Stretching zero-point energy of 1,1,1-trifluoroacetone

Consider the 9 bonds of 1,1,1-trifluoroacetone (SMILES CC(=O)C(F)(F)F), leaving out all other motion: 1 is C–F (1.325 Å, a = 2.14 Å⁻¹); 2 is C–C (1.554 Å, a = 1.9 Å⁻¹); 3 is C–O (1.202 Å, a = 2.21 Å⁻¹); 4 is C–C (1.506 Å, a = 1.87 Å⁻¹); 5 is C–F (1.346 Å, a = 2.12 Å⁻¹); 6 is C–F (1.346 Å, a = 2.13 Å⁻¹); 7 is C–H (1.102 Å, a = 1.92 Å⁻¹); 8 is C–H (1.097 Å, a = 1.91 Å⁻¹); 9 is C–H (1.102 Å, a = 1.92 Å⁻¹). With Δrᵢ a bond's extension and aᵢ its Morse parameter, let xᵢ = aᵢΔrᵢ ∈ ℝ, pᵢ = −i∂/∂xᵢ and yᵢ = 1 − exp(−xᵢ). Wilson's kinetic matrix and B3LYP/def2-SVP force constants, rounded and without couplings under 0.4%, give symmetric matrices g and f. In cm⁻¹, H = p·gp + y·fy, with

p·gp = 10.5p₁² + 10.1p₂² + 12p₃² + 9.82p₄² + 10.3p₅² + 10.4p₆² + 66.8(p₇² + p₉²) + 66.1p₈² − 4.3p₁p₂ − 4.1(p₁p₅ + p₁p₆) − 5.8p₂p₃ − 4.2p₂p₄ − 3.8(p₂p₅ + p₅p₆) − 3.9p₂p₆ − 6.8p₃p₄ − 3.4(p₄p₇ + p₄p₈ + p₄p₉) − 3.6(p₇p₈ + p₈p₉) − 3p₇p₉,
y·fy = 37800(y₁² + y₈²) + 26800y₂² + 73700y₃² + 32000y₄² + 34700y₅² + 34300y₆² + 36200(y₇² + y₉²) + 2400y₁y₂ + 990y₁y₃ + 9400y₁y₅ + 9300y₁y₆ + 8500y₂y₃ + 3200y₂y₄ + 3100(y₂y₅ + y₂y₆) − 270y₂y₉ + 8800y₃y₄ + 1300(y₃y₅ + y₃y₆) + 970y₄y₅ + 1000y₄y₆ + 840y₄y₇ + 350y₄y₈ + 870y₄y₉ + 9500y₅y₆ + 300y₇y₉.

Bound its lowest eigenvalue E. All claims are about this model, not about experiment.

Bounds, including any figure marked "at least", are rounded outwards (lower ones down, upper ones up); within lower bounds, ε and d·η/2 are rounded up. The percentages below come from the printed numbers.

Uncoupled, each bond would be a Morse oscillator with energy √(gᵢᵢfᵢᵢ) − gᵢᵢ/4, in all 627.375 + 517.744 + 937.425 + 558.116 + 595.263 + 594.660 + 1538.343 + 1564.165 + 1538.343 = 8471.434. Since |2gᵢⱼpᵢpⱼ| ≤ ε(gᵢᵢpᵢ² + gⱼⱼpⱼ²) for ε = |gᵢⱼ|/√(gᵢᵢgⱼⱼ), and likewise for f, paying for the cross terms leaves the shares (0.396, −0.062, 0.422, 0.274, 0.431, 0.428, 0.882, 0.877, 0.882) of the gᵢᵢ and (0.692, 0.703, 0.777, 0.791, 0.653, 0.651, 0.982, 0.994, 0.977) of the fᵢᵢ. With a share that is negative, this way of separating the bonds gives no useful bound.

Completing a square with any vector field F(x) gives p·gp ≥ div F − F·g⁻¹F. Take F = N(y − η) for a matrix N with diagonal d, so that div F = Σdᵢ(1 − yᵢ), and put η = f⁻¹d/2. What remains is a quadratic form, and

E ≥ tr N − d·η/2 whenever f − Nᵀg⁻¹N ⪰ 0.

For N = diag(428, 211.6, 644.5, 292.4, 422.5, 420.7, 1473, 1488.8, 1472.1) that matrix has the pivots 15600, 19300, 26300, 18900, 10600, 8550, 2970, 2460, 8.85, and E ≥ 6853.6 − 49.32. The choice N = √(gf) makes the matrix vanish. Its trace is half the sum of the harmonic frequencies 721.7, 1046.6, 1207.3, 1226.3, 1281.3, 1882.7, 3048.8, 3138.3, 3193.4, which before their rounding is at least 8373.22. It has d = (606.70, 477.39, 920.28, 530.74, 574.96, 574.28, 1554.39, 1580.09, 1554.39) and η = (0.00622, 0.00680, 0.00532, 0.00635, 0.00610, 0.00618, 0.0213, 0.0209, 0.0213), whose unrounded values give d·η/2 ≤ 60.81.

From above, take the product of exp(−bᵢ(1 − mᵢ)xᵢ + bᵢyᵢ), with b = (60, 51.51, 78.37, 57.08, 58.04, 57.43, 23.28, 23.91, 23.28) and means ⟨y⟩ = m = (0.00645, 0.00753, 0.00539, 0.00676, 0.00633, 0.00641, 0.0213, 0.0209, 0.0213). Its energy is 4206.61 (kinetic) + 4206.79 (variances) + 61.85 (m·fm). Ritz's method multiplies it by polynomials in y. Each distance below is to the best opposite bound, 8312.41 or 8313.5, relative to the anharmonic correction 60.81.

method | bound | distance | time
N diagonal | ≥ 6804.28 | 2480% | 40 ms
N on bonds that meet (39 entries) | ≥ 8293.4 | 33% | 100 ms
N full (81 entries) | ≥ 8312.41 | 1.8% | 50 ms
degree 0 (1 function) | ≤ 8475.3 | 268% | 70 ms
degree 2 (55 functions) | ≤ 8333.4 | 35% | 80 ms
degree 4 (715 functions) | ≤ 8315.9 | 5.7% | 200 ms
degree 6 (5005 functions) | ≤ 8313.5 | 1.8% | 600 ms

So 8312.41 ≤ E ≤ 8313.5 for 1,1,1-trifluoroacetone, and the uncoupled value is too high by at least 150.

Forcing some entries of N to zero, and maximizing its trace again, shows what the 5 kinds of pair with the largest |NᵢⱼNⱼᵢ| are worth; the loss is the fall in the lower bound. Couplings are relative to the geometric mean of the diagonal, and the correlation of the y's is the Ritz state's.

pairs | bonds | in g | in f | correlation | loss
(3,4) | C–O, C–C | −0.313 | 0.091 | −0.198 | 180
(1,2) | C–F, C–C | −0.209 | 0.038 | −0.128 | 110
(2,4) | C–C, C–C | −0.211 | 0.055 | −0.151 | 110
(2,3) | C–C, C–O | −0.263 | 0.096 | −0.177 | 120
(2,6) | C–C, C–F | −0.190 | 0.051 | −0.125 | 92

For other masses, recalculate the full N, and the Ritz value at degree 6 with b and m adapted to the new g. A deuteron on bond 7 makes g₇₇ = 35.99 and 7905.2 ≤ E ≤ 7906.3. A deuteron on bond 8 makes g₈₈ = 35.61 and 7898.3 ≤ E ≤ 7899.4. A deuteron on bond 9 makes g₉₉ = 35.99 and 7905.2 ≤ E ≤ 7906.3. In this model deuterium therefore prefers bond 8 (C–H), by at least 5.8 cm⁻¹.

Gaps and ratios use the printed bounds unless stated. Intermediate decimals and uncertified values are each rounded from full precision. The final lower bound is that of the full N, kept to eight decimals.